Boundary terms in a cluster bound for the ionic Hubbard model on a chain with four-rings, pentagons and five sites per cell at n = 7/10

Spin-½ electrons move on an infinite one-dimensional lattice with sites A, B, C, D and E in each cell. Each cell's bonds, with the far end's cell offset in brackets, are of four types:
  α: A–B, A–E, B–D, D–E
  β: C–E, C–B(1)
  γ: B–E(1)
  δ: C–C(1)
Coordination numbers are 2 for A and D, and 4 for B, C and E.

  H = −Σ_bonds t T_ij + Σ_sites [U d_i + ε n_i],

with T_ij = Σ_σ (c†_iσ c_jσ + h.c.), n_i = n_i↑ + n_i↓ and d_i = n_i↑ n_i↓. Here t = 1 and U = 4; ε = 3 on A and D; ε = −3 on B, C and E. There are n = 7/10 electrons per site, or 7/2 per cell, and e is the ground-state energy per site.

Take the clusters I = C0 A1 B1 C1 and II = A0 B0 D0 E1, with sites numbered 1 to 4 in that order. Sites are named by position, so B1 is site B of cell 1. Which equalities between the means of equivalent operators raise their lower bound on e most, once the weights of H's own terms are optimized?

Bounds are rounded outwards (lower ones down, upper ones up). Gaps and percentages come from the printed numbers.

Averaging a ground state over the lattice's symmetries keeps its energy and gives equivalent terms equal means. The equivalent sites are A ~ D and B ~ E. So if a cluster operator h has the same total coefficient, for each type of term, as one cell of H − μ Σ n_i, then 5e − 3.5μ = ⟨h⟩, which is at least the lowest level λ of h over all sectors of particle number and Sᶻ. Each bound has its own best μ, and a cluster's means refer to a mixture of the lowest states of h with the right density. Cluster I has the bonds α 23, β 13, δ 14. Cluster II has the bonds α 12 23, γ 24. Equal weights on all their symmetric copies give
  h on I = −2(T_13 + T_23) − T_14 + 4(d_2 + d_3) + 2(d_1 + d_4) + 3 n_2 − 3 n_3 − 1.5(n_1 + n_4) − μ[(n_2 + n_3) + 0.5(n_1 + n_4)],
  h on II = −(T_12 + T_23 + T_24) + 2(d_1 + d_2 + d_3 + d_4) + 1.5(n_1 + n_3) − 1.5(n_2 + n_4) − μ[0.5(n_1 + n_2 + n_3 + n_4)],
and, adding the two λ, e ≥ −2.9559 at μ ≈ −0.33. The largest sector has 36 states. Some of the means that should agree are (uncertified)
  n_2 in I 0.172, n_1 in II 0.076;
  d_3 in I 0.310, d_2 in II 0.177, d_4 in II 0.082;
  n_3 in I 1.206, n_2 in II 1.014, n_4 in II 0.834;
  d_1 in I 0.191, d_4 in I 0.318;
  n_1 in I 0.977, n_4 in I 1.267;
  T_23 in I 0.867, T_12 in II 0.552.
The optimized weights, at μ = −0.3, round to
  h on I = −1.72 T_23 − 2 T_13 − T_14 + 3.45 d_2 + 3.64 d_3 + 3.68 d_1 + 0.32 d_4 + 3 n_2 − 2.22 n_3 − 2.66 n_1 − 0.04 n_4.
  h on II = −2.28(T_12 + T_23)/2 − T_24 + 4.55(d_1 + d_3)/2 + 3.25 d_2 + 1.11 d_4 + 3.6(n_1 + n_3)/2 − 1.95 n_2 − 1.23 n_4.
With 0, 1, 2, … electrons the lowest levels are about 0.00, −4.74, −8.19, −8.487, −8.483, −6.99, −4.67, 0.20, 7.25 on I; 0.00, −3.04, −5.010, −5.004, −4.56, −2.51, 0.49, 4.90, 9.75 on II. The proved minima give e ≥ [−8.4874 − 5.0099 − 0.3 × 3.5]/5 ≥ −2.9095. A separate certificate, not shown, has less rounded coefficients, and its own minima over all particle numbers give −2.9087.

Upper bounds come from trial states. Uncorrelated sites, filled at random so as to minimize just the on-site terms, have energy −1.7. A Hartree–Fock state in a doubled cell (local spins up to 0.23, hardly any net spin) gives e ≤ −2.3270. Matrix-product states of bond dimension 16, 40 and 100 give e ≤ −2.3567, −2.4066 and −2.4247. A gap is the distance from a lower bound to −2.4247, relative to the energy −1.7 + 2.4247 = 0.7247 gained over the uncorrelated sites.

If operators F and G are equivalent in the lattice, a multiple of F − G may be added to h, and the best one forces ⟨F⟩ = ⟨G⟩. Below, operators are averaged over the permutations generated by (1 3) in II. We write S_i for the spin at i, P_ij = c†_i↑ c†_i↓ c_j↓ c_j↑ + h.c., X_ij = Σ_σ (c†_iσ c_jσ + h.c.) n_i,−σ, Y_ij = Σ_σ (c†_iσ c_jσ + h.c.)(n_i,−σ − n_j,−σ)², S_ij = ½ c†_i σ c_j + h.c. (σ being the Pauli matrices) and R_kij = c†_k↑ c†_k↓ (c_i↓ c_j↑ + c_j↓ c_i↑) + h.c. For the five types of operator whose means disagree most, among simple ones on up to three orbitals, imposing just the most violated relation gives
  n_4 T_12 in I − n_1 T_24 in I, with mean 0.892: e ≥ −2.8103;
  T_12 in I − T_24 in I, with mean 0.701: e ≥ −2.7870;
  Y_12 in I − Y_24 in I, with mean 0.327: e ≥ −2.8648;
  X_12 in I − X_42 in I, with mean 0.323: e ≥ −2.8685;
  d_4 T_12 in I − d_1 T_24 in I, with mean 0.214: e ≥ −2.8639.
Each step below makes such trials and keeps the best, reoptimizing all coefficients. An arrow is a translation, and ~ another symmetry.
step | F | G | their sites | ⟨F⟩, ⟨G⟩ before | both after | lower bound | its rise as a share of the starting gap
1 | T_12 in I | T_24 in I | C0 A1 ~ A1 C1 | 0.363, −0.338 | 0.212 | −2.7870 | 25%
2 | X_21 in II | X_32 in I | B0 A0 → B1 A1 | 0.329, 0.253 | 0.302 | −2.7819 | 1.1%
3 | X_14 in I | X_41 in I | C0 C1 ~ C1 C0 | 0.493, 0.338 | 0.465 | −2.7781 | 0.8%
4 | X_24 in II | X_42 in II | B0 E1 ~ E1 B0 | 0.872, 0.798 | 0.843 | −2.7743 | 0.8%
5 | R_412 in I | R_124 in I | C1 C0 A1 ~ C0 A1 C1 | 0.078, 0.025 | 0.039 | −2.7724 | 0.4%
6 | n_1 n_2 in I | n_2 n_4 in I | C0 A1 ~ A1 C1 | 0.121, 0.102 | 0.119 | −2.7713 | 0.2%
7 | P_24 in I | P_12 in I | A1 C1 ~ C0 A1 | 0.009, −0.006 | −0.0001 | −2.7704 | 0.2%
8 | S_4·S_12 in I | S_1·S_24 in I | C1 C0 A1 ~ C0 A1 C1 | −0.018, −0.074 | −0.061 | −2.7701 | 0.1%
9 | S_1·S_2 in II | S_2·S_3 in I | A0 B0 → A1 B1 | −0.039, −0.045 | −0.044 | −2.7684 | 0.4%
10 | n_2 n_3 in I | n_1 n_2 in II | A1 B1 → A0 B0 | 0.104, 0.100 | 0.103 | −2.7683 | 0.02%
11 | Y_12 in II | Y_23 in I | A0 B0 → A1 B1 | 0.354, 0.350 | 0.351 | −2.7682 | 0.02%

Optimizing the weights of H's terms imposes 9 relations and gives −2.9087. Whole families add to that:
family | more relations | lower bound | share of that gap closed
+ T_ij | 1 | −2.7870 | 25%
+ n_k T_ij | 1 | −2.8103 | 20%
+ X_ij | 6 | −2.8501 | 12%
+ Y_ij | 2 | −2.8625 | 10%
+ d_k T_ij | 1 | −2.8639 | 9.3%
+ S_k·S_ij | 1 | −2.8832 | 5.3%
+ R_kij | 1 | −2.8922 | 3.4%
+ n_i d_j | 6 | −2.9054 | 0.7%
+ n_k S_i·S_j | 1 | −2.9077 | 0.2%
+ S_i·S_j | 2 | −2.9079 | 0.2%
+ n_i n_j | 2 | −2.9083 | 0.1%
+ the families on up to two orbitals together | 23 | −2.7706 | 29%
+ the families on up to three orbitals together | 29 | −2.7668 | 29%
The first eight families' largest mismatches at the optimized weights are T_12 in I 0.363 against T_24 in I −0.338; n_4 T_12 in I 0.469 against n_1 T_24 in I −0.423; X_12 in I 0.182 against X_42 in I −0.141; Y_12 in I 0.184 against Y_24 in I −0.143; d_4 T_12 in I 0.110 against d_1 T_24 in I −0.104; S_4·S_12 in I 0.065 against S_1·S_24 in I −0.106; R_124 in I 0.087 against R_412 in I −0.065; n_1 d_4 in I 0.165 against n_4 d_1 in I 0.144.
The families d_k S_i·S_j, P_ij and d_i d_j, with five relations in all, gain next to nothing alone and have no row. The last row took 0.5 s from a warm start, and the eleven chosen relations reach 99.0% of its gain over their starting point.

The gap 0.3421 of the best bound splits among the terms of H by the difference of their uncertified means:
term | coefficient per site | mean in the bound | in the best trial state | part of the gap
n_i on A and D | 1.2 | 0.1294 | 0.0787 | −0.061
d_i on B and E | 1.6 | 0.2275 | 0.2041 | −0.037
d_i on C | 0.8 | 0.1765 | 0.2490 | 0.058
n_i on C | −0.6 | 1.0350 | 1.1403 | −0.063
T_ij on α bonds | −0.8 | 0.6031 | 0.4109 | 0.154
T_ij on β bonds | −0.4 | 1.3401 | 0.7899 | 0.220
T_ij on γ bonds | −0.2 | 1.4897 | 1.1534 | 0.067
Three smaller terms, not listed, make up 0.004.

Result: −2.7668 ≤ e ≤ −2.4247, a gap of 47%. The lower bound comes from adding the families on up to three orbitals together, by a separate certificate that is not shown. The best mean-field energy found, −2.3270, is too high by 0.0977 to 0.4398.